Temple's bound for H₄³⁺ as a piece of the body-centred cubic lattice

Nuclei 1–4, each of charge 1, are fixed at (0,0,0), (0,0,2), (1,1,1) and (1,1,3), in units of 2.5/√3. An electron in ℝ³, at distances r₁, …, r₄ from them, has H = −½Δ − 1/r₁ − 1/r₂ − 1/r₃ − 1/r₄ in atomic units. We enclose its ground energy E from a trial function's mean ⟨H⟩ and variance σ².

Bounds are rounded outwards (lower ones down, upper ones up), and gaps come from the printed numbers. Each basis's ⟨H⟩ and Eckart's numerator are rounded up, and ρ and Eckart's denominator down.

The point group C₂h makes the sites within {1,4} and {2,3} equivalent. The distances, which the sums use unrounded, are
site | to 1 | to 2 | to 3 | to 4 | others' charge/distance, summed | ⟨H⟩ in its 1s orbital
1 | 0 | 2.89 | 2.5 | 4.79 | 0.955 | −1.44
2 | 2.89 | 0 | 2.5 | 2.5 | 1.15 | −1.62

The ground state has no node, so the group leaves it unchanged, and all trial functions below are invariant too. If ρ is at most the next level of that symmetry, then ⟨(H−E)(H−ρ)⟩ ≥ 0, so E ≥ ⟨H⟩ − σ²/(ρ − ⟨H⟩) once ⟨H⟩ < ρ. Birman–Schwinger with N Sturmian shells on each of the 4 sites and a bounded tail certifies these floors under the first three such levels:
N | lowest | second | third | time
2 | −2.15 | −1.96 | −1.30 | 10 ms
4 | −1.85 | −1.36 | −0.858 | 10 ms
6 | −1.83 | −1.25 | −0.836 | 30 ms
8 | −1.82 | −1.23 | −0.834 | 70 ms
12 | −1.82 | −1.22 | −0.833 | 0.6 s
15 | −1.815 | −1.213 | −0.8319 | 2.1 s
So take ρ = −1.22.

As a first trial function u, add up
4e^(−0.5rᵢ²) + 3e^(−3rᵢ²) for i = 1,4;
e^(−0.1rᵢ²) + 10e^(−0.5rᵢ²) + 6e^(−3rᵢ²) for i = 2,3.
With T = −½Δ and V = T − H, normalized u has ⟨T⟩ = 0.472, ⟨V⟩ = 2.241, ‖Tu‖² = 0.839, 2⟨Tu,Vu⟩ = 3.394 and ⟨V²⟩ = 5.990. So ⟨H⟩ is in [−1.769, −1.768] and σ² = ‖Hu‖² − ⟨H⟩² ≈ 0.839 − 3.394 + 5.990 − 3.128, from unrounded integrals, is at most 0.308, which gives E ≥ −1.769 − 0.308/0.548 ≥ −2.34.

Now give each site Gaussians with exponents 0.025×2.5ʲ, j = 0–31 for s, 1–10 for p, 1–6 for d and 2–4 for f, and keep their combinations of that symmetry; the interval integrals take 2.6 s. Temple uses the Ritz vector, and Lehmann's bound is Temple's maximized over the basis, which grows in j or in angular momentum, whichever gives the smaller σ². The split is the percentage of σ² within 0.12 of a site, from 0.12 to 1.2, and beyond 1.2 (uncertified).
basis | size | ⟨H⟩ | σ² ≤ | split | Temple | Lehmann | its gap/(−E)
s, j≤3 | 8 | −1.736 | 0.374 | 35/52/13 | −2.47 | −2.35 | 34%
s, j≤6 | 14 | −1.780 | 0.256 | 72/19/9 | −2.24 | −2.15 | 20%
s, j≤10 | 22 | −1.781 | 0.0907 | 48/25/27 | −1.95 | −1.92 | 7.7%
sp, j≤10 | 62 | −1.8123 | 0.0420 | 93/4/3 | −1.884 | −1.878 | 3.6%
sp, j≤15 | 72 | −1.8123 | 0.00698 | 59/20/21 | −1.825 | −1.824 | 0.65%
sp, j≤20 | 82 | −1.81237 | 0.00329 | 14/43/43 | −1.8180 | −1.8173 | 0.27%
spd, j≤20 | 118 | −1.81311 | 0.000731 | 58/23/19 | −1.8144 | −1.8142 | 0.060%
spd, j≤25 | 128 | −1.813111 | 0.000369 | 18/45/37 | −1.81374 | −1.81355 | 0.024%
spdf, j≤25 | 152 | −1.813144 | 9.74×10⁻⁵ | 51/26/23 | −1.81331 | −1.81327 | 0.0069%
spdf, j≤31 | 164 | −1.8131444 | 5.76×10⁻⁵ | 17/45/38 | −1.813242 | −1.813201 | 0.0031%
In the last row Temple's bound is 5.76×10⁻⁵/0.593 ≈ 9.7×10⁻⁵ under ⟨H⟩, and beats the Sturmian floor −1.815.

Raising the top exponent from 238 to 23283 divides σ² by 6.0 and lifts Temple's bound by 0.059, while the unrounded ⟨H⟩ moves by 6×10⁻⁶. A missing cusp costs variance in proportion to (charge × ψ)² at the site. The best ψ has |ψ| = 0.18 at {1,4} and |ψ| = 0.38 at {2,3}, which, counting every site, predicts shares of 18% and 82%; within 0.12 of the sites, the row sp, j≤10 has 18% and 82%.

Leaving out some of the 164 functions moves the two unrounded bounds as follows:
left out | ⟨H⟩ rises by | Lehmann falls by
j>10 | 6.1×10⁻⁶ | 0.061
exponents up to 0.0625 | 6.2×10⁻⁷ | 1.7×10⁻⁶
p | 0.0015 | 0.0093
d | 0.00060 | 0.0028
f | 3.3×10⁻⁵ | 0.00028
those on {1,4} | 0.012 | 0.0076
those on {2,3} | 0.063 | 0.031

The second level's floor from N = 2, −1.96, is under E itself and can't serve as ρ. With ρ = −1.36 from N = 4, Temple's last gap would be 0.00013 in place of 9.7×10⁻⁵. Ignoring symmetry, ρ couldn't exceed the first excited level, about −1.469 (uncertified), which would widen the gap at least 1.7-fold. Lehmann's method with two levels under ρ = −0.832 gives E ≥ −1.813178. Its floor for the second level of this symmetry, with the second Ritz value, puts that level in [−1.209631, −1.209593], which is [0.603513, 0.603585] above E. By Eckart's inequality, at most (⟨H⟩ − E)/(ρ − E) ≤ 3.4×10⁻⁵/0.593 ≤ 5.8×10⁻⁵ of the last Ritz vector's squared norm lies outside the true state. Altogether −1.813178 ≤ E ≤ −1.8131444.